Band bottom of a hexagonal array of quantum dots with plane group p3

A particle in the infinite continuum has H = −∇²/(4π²) + V. The cell is spanned by two unit vectors 120° apart. With centres in fractional coordinates, V = −1.5 in discs of radius 0.2 centred at (0.1, 0.4), (0.3, 0.9) and (0.6, 0.7); and V = 0 elsewhere. Bound its least energy E₀.

Bounds are rounded outwards (lower ones down, upper ones up), and each term in a sum's upper bound is rounded up. Percentage widths come from the printed numbers.

The discs fill f = 3×π×0.2²/(√3/2) ≈ 0.43531 of the cell. So ⟨V⟩ ≈ −0.65297, its variance is σ² ≈ 0.5531, and −1.5 ≤ E₀ ≤ −0.652. Wave vectors are listed in the reciprocal basis, so exp(2πi G·r) is periodic for integers G = (h, j), and |G|² = (4/3)[h² + hj + j²]. The ground state is periodic, and every wave but the constant has kinetic energy t = |G|² ≥ 4/3. Temple's bound is ⟨V⟩ − σ²/(4/3 − 1.5 − ⟨V⟩) ≥ −1.80, no better than min V. Capping all those t at 4/3 lowers H to 4/3 + V minus 4/3 times the projector on the constant. So E is a lower bound if 4/3 + V − E is positive, with harmonic mean at least 4/3. At E = −1.021 that mean is 1/(0.43531/(4/3 − 0.479) + 0.56469/(4/3 + 1.021)) ≈ 1.3344.

The Fourier coefficients are V(G) = V f F S, where F = 2J₁(x)/x at x = 2π|G| × radius, and S is the mean of exp(−2πi G·r) over the centres. Let w sum |V(G)|² over a set of equivalent G, so that by Parseval the w total σ². Off the constant, H ≥ t − 1.5, so by the Schur complement any E below −1/6 with Σ w/(t − 1.5 − E) ≤ ⟨V⟩ − E is a lower bound. Try E = −0.94, with F and w calculated from unrounded values:

G | count | t | x | F | S | w | w/(t − 0.56) ≤
(1, 0) | 6 | 4/3 | 1.45 | 0.759 | −0.103 − 0.317i | 0.1637 | 0.2117
(1, 1) | 6 | 4 | 2.51 | 0.393 | −0.333 − 0.634i | 0.2027 | 0.0590
(2, 0) | 6 | 16/3 | 2.90 | 0.258 | −0.064 − 0.438i | 0.03343 | 0.0071
(1, 2) | 6 | 28/3 | 3.84 | −0.002 | 0.873 | 4.67×10⁻⁶ | 0.0001
(2, 1) | 6 | 28/3 | 3.84 | −0.002 | −0.333 + 0.392i | 1.62×10⁻⁶ | 0.0001
(3, 0) | 6 | 12 | 4.35 | −0.087 | 0.270 + 0.196i | 0.00213 | 0.0002
(2, 2) | 6 | 16 | 5.03 | −0.131 | −0.206 | 0.00188 | 0.0002
(1, 3) | 6 | 52/3 | 5.23 | −0.132 | 0.127 | 0.000719 | 0.0001
(3, 1) | 6 | 52/3 | 5.23 | −0.132 | −0.333 + 0.634i | 0.0228 | 0.0014

The remaining 0.1257, or 23% of σ², has t ≥ 64/3 and adds at most 0.0061. The total, 0.2860, is under ⟨V⟩ − E ≥ 0.2870, so E₀ ≥ −0.94, which beats −1.021.

In real space, cut out a disc of radius 0.217 around each dot, with a free (Neumann) wall, which can only lower the energy. These don't overlap, and H ≥ 0 between them. At E = −1.284 the radial solution J₀(qr) has q ≈ 2.920, no node, and u′/u ≈ −0.891 at r = 0.2. The outer solution, with decay rate 7.120 and no slope at the wall, has the lower value −0.894 there. Joined, they make a positive u with Hu ≥ Eu, so E₀ ≥ −1.284, which is no better than −0.94.

Now keep all waves below t = Λ, and write [g] for a function's matrix in them. Schur's bound subtracts ([V²] − [V]²)/(Λ − 1.5 − E) from [V]. Capping the kinetic energy at Λ replaces [V] by [1/(Λ + V − E)]⁻¹ − Λ + E, since a positive g is at least [1/g]⁻¹. Either way, E is a lower bound if t plus that matrix has no eigenvalue below E.

waves | Λ | Ritz (upper) | Schur | capped | width/(⟨V⟩ − E₀) | time
1 | 4/3 | −0.65 | −1.20 | −1.03 | 217% | 4 ms
7 | 4 | −0.771 | −0.895 | −0.870 | 57% | 5 ms
19 | 28/3 | −0.822 | −0.845 | −0.843 | 12% | 6 ms
73 | 28 | −0.8266 | −0.8309 | −0.8308 | 2.4% | 26 ms
199 | 76 | −0.82757 | −0.82856 | −0.82856 | 0.57% | 0.2 s
595 | 676/3 | −0.82791 | −0.82808 | −0.82808 | 0.097% | 3.6 s

So −0.82808 ≤ E₀ ≤ −0.82791. From 73 waves on, the width falls about as Λ^−1.5. The Ritz state has kinetic energy 0.15, and 65% of its weight in the discs, which fill 44%.

Second-order perturbation theory has Σw/t ≈ 0.1228 + 0.0507 + 0.0063 + 5×10⁻⁷ + 2×10⁻⁷ + 0.0002 + 0.0001 + 4×10⁻⁵ + 0.0013, plus at most 0.0059. Its energy, in [−0.841, −0.834], is provably too low.

At other strengths:

V scaled by | ⟨V⟩ | capped, one wave | E₀ from 199 waves
−1 | 0.653 | 0.350 | [0.4881, 0.4888]
0.25 | −0.163 | −0.190 | [−0.1748, −0.1747]
1 | −0.653 | −1.021 | [−0.82856, −0.82757]
4 | −2.612 | −5.322 | [−4.415, −4.402]